The spin of six strongly repelling electrons on a seven-site cluster with nine bonds

The seven sites have one orbital each, and the nine bonds are 1–2–…–7, 1–4, 2–5 and 5–7. The Hamiltonian is H = −t Σ hᵢⱼ + U Σ nᵢ↑nᵢ↓, where hᵢⱼ = Σσ (c†ᵢσ cⱼσ + h.c.) hops along a bond. Here t = 1, so energies are in units of t.

This finite Hubbard model holds six electrons, and E(S) is its lowest energy with total spin S. Which spin does the ground state have at large U, and from which U on can that be proved?

Each U that suffices for the proof is rounded up, as are bounds marked ≤. Ratios come from the printed numbers.

The one-electron levels are −2.73205, −1.56155, 0 (twice), 0.73205, 1 and 2.56155. The fully polarized state fills the lowest six, for an energy of −2.5616 at any U. There is one hole, and the product of the matrix elements −t is negative around the loop through sites 5, 6 and 7, so Nagaoka's sign condition fails. Let T be the hopping, P project on states with no doubly occupied site, and Q = 1 − P. At U = ∞ only PTP is left.

S | multiplets in P | in Q | lowest of T | lowest of PTP
0 | 35 | 455 | −8.5872 | −2.4142
1 | 63 | 525 | −8.5872 | −2.6105
2 | 35 | 105 | −6.2936 | −2.7321
3 | 7 | 0 | −2.5616 | −2.5616

The quintet wins at U = ∞, and since that state feels no repulsion, its energy E* ≈ −2.7321 is an upper bound at every U. For another spin, let γ be the height of PTP above E*, and κ the depth of T below E*, so that Q(H − E*)Q ≥ U − κ. With B = QTP, the Schur complement shows that this spin lies above E* once U > κ + ‖B(PTP − E*)⁻¹B†‖, and more crudely once U > κ + ‖B‖²/γ. For S = 1 the crude value is about 5.8551 + 19.123/0.1216. Keeping all of QHQ gives the exact U at which the spin passes E*. Each value is rounded up and verified (0.3 s in all), and covers every larger U. S = 3 has no states in Q, and stays above E*.

S | κ | γ | ‖B‖² | U that suffices: crude | with the resolvent | with all of QHQ
0 | 5.8551 | 0.3179 | 22.713 | 77.4 | 69.1 | 62.3
1 | 5.8551 | 0.1216 | 19.123 | 164 | 107 | 100

So the ground state is a quintet for every U ≥ 100. The crude test asks for 1.64 times that, and the resolvent for 1.07 times. The quintet's own energy is lower at finite U, and an upper bound found at one U holds for all smaller U. Using it in place of E* extends the proof a step at a time.

from U | E(2) ≤ | first other spin to reach it | proved down to U
100 | −2.8081 | 1 | 61.4
61.4 | −2.8558 | 1 | 50
50 | −2.8839 | 1 | 45.7
45.7 | −2.8981 | 1 | 43.8

Together these prove S = 2 for all U ≥ 43.8, and one more step would gain under 3%. Uncertified values of E(S) − E*, for the spins that depend on U, are:

U | S = 0 | S = 1 | S = 2
2 | −4.144 | −4.032 | −2.305
5 | −2.646 | −2.393 | −1.305
10 | −1.475 | −1.263 | −0.722
20 | −0.645 | −0.565 | −0.375
50 | −0.077 | −0.124 | −0.152
100 | 0.120 | 0.00005 | −0.076
200 | 0.219 | 0.061 | −0.038

Other electron numbers N < 7 go the same way.

N | E* | other S | κ | γ | ‖B‖² | U with the resolvent | with all of QHQ
2 | −4.5721 (S = 0) | 1 | −0.2785 | 0.2785 | 0.00 | 0 | 0
3 | −5.3819 (S = 1/2) | 3/2 | −1.0883 | 1.0883 | 0.00 | 0 | 0
4 | −5.1920 (S = 0) | 1 | 1.8337 | 0.4266 | 13.68 | 22.6 | 18
4 | the same | 2 | −0.8984 | 0.8984 | 0.00 | 0 | 0
5 | −4.2821 (S = 3/2) | 1/2 | 4.3051 | 0.1349 | 19.94 | 110 | 104
5 | the same | 5/2 | −0.7206 | 0.7206 | 0.00 | 0 | 0